30 bosons in a tilted double well with attraction: bounds from sums of squares

30 bosons share two modes, with hopping 40, energy offset 3 and on-site interaction U = −1. S_z is half the population difference, and a constant is dropped. On the 31 states of S = 15, with [S_x, S_y] = iS_z,
H = −S_z² − 80 S_x + 3 S_z.
Bound the lowest eigenvalue E.

Bounds are rounded outwards (lower ones down, upper ones up). Gaps and percentages come from the printed numbers, unless stated otherwise.

A coherent state along the unit vector n has ⟨S_x²⟩ = 217.5 n_x² + 7.5, so ⟨H⟩ = −217.5 n_z² − 1200 n_x + 45 n_z − 7.5. At n = (√0.9964, 0, −0.06), E ≤ −1208.821. At the unrounded minimum the curvatures of ⟨H⟩/S are 51.24 and 80.14, so harmonic fluctuations would lower its −1208.8217 by (√80.14 − √51.24)²/4, to −1209.6262 (uncertified). With m the projection on the unrounded best n, the states m = 14 and 13 lie 65.7 and 132 above m = 15, and |⟨15|H|13⟩| ≈ 10.4. Mixing m ≥ 13 gives E ≤ −1209.6327, m ≥ 11 gives E ≤ −1209.6456 and m ≥ 7 gives E ≤ −1209.6457.

Berezin–Lieb. H is an integral over coherent-state projectors, which resolve the identity, of a function found by S_x → 16 n_x and S_x² → 16·16.5 n_x² − 8. So E is at least that function's minimum on the sphere. The function is −264 n_z² − 1280 n_x + 48 n_z + 8. Adding 641.52 (n² − 1) and completing squares, E ≥ 8 − 641.52 − 640²/641.52 − 24²/377.52 ≥ −1273.530.

Real squares. Adding 2.59 times the Casimir S_x² + S_y² + S_z² = 240 gives H + 621.6 = 2.59 S_x² + 2.59 S_y² + 1.59 S_z² − 80 S_x + 3 S_z. Completing each square, E ≥ −621.6 − 40²/2.59 − 1.5²/1.59 ≥ −1240.776. Equality would need the sharp values S_x ≈ 15.4, S_y = 0 and S_z ≈ −0.943, against ΔS_y ΔS_z ≥ |⟨S_x⟩|/2 ≈ 7.7.

Complex squares are positive too, and bring in the commutators:
A = 2.605 S_x − 0.194 iS_y − 38.9805, A†A = 6.786025 S_x² + 0.037636 S_y² − 203.088405 S_x + 0.50537 S_z + 1519.47938025,
B = 1.605 S_z − 2.039 iS_y + 1.403, B†B = 4.157521 S_y² + 2.576025 S_z² − 3.272595 S_x + 4.50363 S_z + 1.968409.
With 2.605 times the Casimir,
H + 625.2 = 2.605 S_x² + 2.605 S_y² + 1.605 S_z² − 80 S_x + 3 S_z = A†A/2.605 + B†B/1.605 + r S_y² − 38.9805²/2.605 − 1.403²/1.605,
where r = 2.605 − 0.194²/2.605 − 2.039²/1.605 ≈ 0.00020 > 0. So E ≥ −625.2 − 38.9805²/2.605 − 1.403²/1.605 ≥ −1209.720.

Diagonalization gives E ≤ −1209.645786, which is about 0.824 below the best coherent state's −1208.8217. Gaps are shares of that 0.824. The ground state's unrounded moments give ⟨A†A/2.605⟩ ≈ 0.066, ⟨B†B/1.605⟩ ≈ 0.0065 and ⟨r S_y²⟩ ≈ 0.0012. The harmonic estimate is too high by 2.4%. The best sums of squares of polynomials of degree d in the spin give these bounds, beside the (uncertified) moments of their dual solutions. Each row has its own certificate, which isn't printed, so d = 1 can beat the rounded squares above.
d | operators | E ≥ | gap | ⟨S_x²⟩ | ⟨S_y²⟩ | ⟨S_z²⟩ | ⟨S_x⟩ | ⟨S_z⟩ | time
1 | 4 | −1209.718664 | 8.8% | 223.85 | 5.89 | 10.27 | 14.96 | −0.87 | 10 ms
2 | 9 | −1209.645787 | 0.00012% | 223.91 | 6.01 | 10.08 | 14.96 | −0.87 | 50 ms
exact | – | −1209.645787 | – | 223.91 | 6.01 | 10.08 | 14.96 | −0.87 | –

For other spins, with the linear terms multiplied by S/15, the energy, that scale and each method's gap are below. The row S = 15 uses the figures above, and the others unrounded ones.
S | E ≤ | scale | Berezin–Lieb | real squares | d = 1 | d = 2
7/2 | −67.312 | 0.161 | 9026% | 4251% | 43% | ≤0.01%
15/2 | −304.465 | 0.391 | 8114% | 3910% | 18% | ≤0.01%
15 | −1209.645 | 0.824 | 7753% | 3778% | 8.8% | 0.00012%
30 | −4822.030 | 1.69 | 7579% | 3715% | 4.3% | ≤0.01%
60 | −19254.889 | 3.43 | 7494% | 3685% | 2.1% | ≤0.01%